Overlapping pair projectors on a graph of six sites and eight bonds

Each site has d states, and Pᵢⱼ projects two sites on the pair state (i,j) = Σₖ|kk⟩/√d. Enclose the lowest eigenvalue E₀ of
  (a) H = −P₁₂ − 2P₂₃ − 2P₂₄ − 2P₂₅ − P₃₅ − P₃₆ − P₄₅ − P₄₆, with d = 3
  (b) H = −P₁₂ − 4P₂₃ − 3P₂₄ − 3P₂₅ − 4P₃₅ − 4P₃₆ − 4P₄₅ − 3P₄₆, with d = 5
  (c) H = −3P₁₂ − 2P₂₃ − 3P₂₄ − 3P₂₅ − 4P₃₅ − 3P₃₆ − 3P₄₅ − 2P₄₆, with d = 4

Bounds, including intermediate ones, are rounded outwards (lower ones down, upper ones up). Percentages come from the rounded numbers as printed.

(a) Giving each term its own lowest eigenvalue, E₀ ≥ −11. Two projectors that share a site obey PP′P = P/d², so their ranges overlap by 1/d. Divide each bond's coupling into weights w for its two ends. Around one site, Σ wP is then at most the top eigenvalue of the Gram matrix with diagonal w and other entries √(ww′)/d. That matrix is diagonal plus rank one, so a number λ, no less than any w, is at least that eigenvalue if Σ w/(dλ − (d − 1)w) ≤ 1. Split −H into the left sides of
  P₁₂ + (3/2)P₂₃ + (3/2)P₂₄ + (3/2)P₂₅ ≤ 2.79, as 1/6.37 + 1.5/5.37 + 1.5/5.37 + 1.5/5.37 ≤ 0.9950
  (1/2)P₂₃ + (1/2)P₃₅ + P₃₆ ≤ 1.21, as 0.5/2.63 + 0.5/2.63 + 1/1.63 ≤ 0.9938
  (1/2)P₂₄ + (1/2)P₄₅ + P₄₆ ≤ 1.21, as 0.5/2.63 + 0.5/2.63 + 1/1.63 ≤ 0.9938
  (1/2)P₂₅ + (1/2)P₃₅ + (1/2)P₄₅ ≤ 5/6, as 0.5/1.5 + 0.5/1.5 + 0.5/1.5 = 1
So E₀ ≥ −1813/300 ≥ −6.0434.

For an upper bound, take a + b + c with a = (1,2)(3,5)(4,6), b = (1,5)(2,4)(3,6), c = (1,6)(2,3)(4,5). Two such products, drawn together, form loops, and overlap by d^(loops − pairs). Pᵢⱼ multiplies that by 1 if i and j are an odd number of steps apart on a loop, by 1/d if an even number, and by 1/d² if on different loops. So
  ⟨a|H|a⟩ = −(3 + 8/9) = −35/9
  ⟨a|b⟩ = 1/9, ⟨a|H|b⟩ = −(1/9)(9 + 2/3) = −29/27
  ⟨a|c⟩ = 1/9, ⟨a|H|c⟩ = −(1/9)(9 + 2/3) = −29/27
  ⟨b|H|b⟩ = −(3 + 8/9) = −35/9
  ⟨b|c⟩ = 1/9, ⟨b|H|c⟩ = −(1/9)(9 + 2/3) = −29/27
  ⟨c|H|c⟩ = −(3 + 8/9) = −35/9
and ⟨H⟩ = [−35/9 + 2·(−29/27) + 2·(−29/27) − 35/9 + 2·(−29/27) − 35/9]/[1 + 2·(1/9) + 2·(1/9) + 1 + 2·(1/9) + 1] = −163/33 ≤ −4.9393.

Hence −6.0434 ≤ E₀ ≤ −4.9393, a gap of 30% of the trial energy's depth below the spectrum's mean (at −11/9). Numerically (uncertified) E₀ ≈ −5.5713, so the upper bound has 57% of the slack.

(b) Term by term, E₀ ≥ −26. Split −H into the left sides of
  P₁₂ + P₂₃ + P₂₄ + (3/2)P₂₅ ≤ 1.88, as 1/5.4 + 1/5.4 + 1/5.4 + 1.5/3.4 ≤ 0.9968
  3P₂₃ + 3P₃₅ + (7/2)P₃₆ ≤ 4.47, as 3/10.35 + 3/10.35 + 3.5/8.35 ≤ 0.9989
  2P₂₄ + (5/2)P₄₅ + (5/2)P₄₆ ≤ 3.31, as 2/8.55 + 2.5/6.55 + 2.5/6.55 ≤ 0.9973
  (3/2)P₂₅ + P₃₅ + (3/2)P₄₅ ≤ 1.93, as 1.5/3.65 + 1/5.65 + 1.5/3.65 ≤ 0.9990
  (1/2)P₃₆ + (1/2)P₄₆ ≤ 0.6, as 0.5/1 + 0.5/1 = 1
So E₀ ≥ −12.19.

For an upper bound, take 3a + 2b + c with a = (1,2)(3,6)(4,5), b = (1,2)(3,5)(4,6), c = (1,6)(2,3)(4,5). So
  ⟨a|H|a⟩ = −(9 + 17/25) = −242/25
  ⟨a|b⟩ = 1/5, ⟨a|H|b⟩ = −(1/5)(16 + 10/25) = −82/25
  ⟨a|c⟩ = 1/5, ⟨a|H|c⟩ = −(1/5)(13 + 13/25) = −338/125
  ⟨b|H|b⟩ = −(8 + 18/25) = −218/25
  ⟨b|c⟩ = 1/25, ⟨b|H|c⟩ = −(1/25)(23 + 3/5) = −118/125
  ⟨c|H|c⟩ = −(8 + 18/25) = −218/25
and ⟨H⟩ = [9·(−242/25) + 12·(−82/25) + 6·(−338/125) + 4·(−218/25) + 4·(−118/125) − 218/25]/[9 + 12·(1/5) + 6·(1/5) + 4 + 4·(1/25) + 1] = −396/37 ≤ −10.7027.

Hence −12.19 ≤ E₀ ≤ −10.7027, a gap of 15% of the trial energy's depth below the spectrum's mean (at −26/25).

(c) Term by term, E₀ ≥ −23. Split −H into the left sides of
  3P₁₂ + P₂₃ + 2P₂₄ + 2P₂₅ ≤ 3.81, as 3/6.24 + 1/12.24 + 2/9.24 + 2/9.24 ≤ 0.9954
  P₂₃ + (5/2)P₃₅ + (5/2)P₃₆ ≤ 3.27, as 1/10.08 + 2.5/5.58 + 2.5/5.58 ≤ 0.9953
  P₂₄ + (3/2)P₄₅ + (3/2)P₄₆ ≤ 2.06, as 1/5.24 + 1.5/3.74 + 1.5/3.74 ≤ 0.9930
  P₂₅ + (3/2)P₃₅ + (3/2)P₄₅ ≤ 2.06, as 1/5.24 + 1.5/3.74 + 1.5/3.74 ≤ 0.9930
  (1/2)P₃₆ + (1/2)P₄₆ ≤ 0.625, as 0.5/1 + 0.5/1 = 1
So E₀ ≥ −11.825.

For an upper bound, take a + b with a = (1,2)(3,5)(4,6), b = (1,2)(3,6)(4,5). So
  ⟨a|H|a⟩ = −(9 + 14/16) = −79/8
  ⟨a|b⟩ = 1/4, ⟨a|H|b⟩ = −(1/4)(15 + 8/16) = −31/8
  ⟨b|H|b⟩ = −(9 + 14/16) = −79/8
and ⟨H⟩ = [−79/8 + 2·(−31/8) − 79/8]/[1 + 2·(1/4) + 1] = −11.

Hence −11.825 ≤ E₀ ≤ −11, a gap of 8.6% of the trial energy's depth below the spectrum's mean (at −23/16). Numerically E₀ ≈ −11.4524, so the upper bound has 55% of the slack.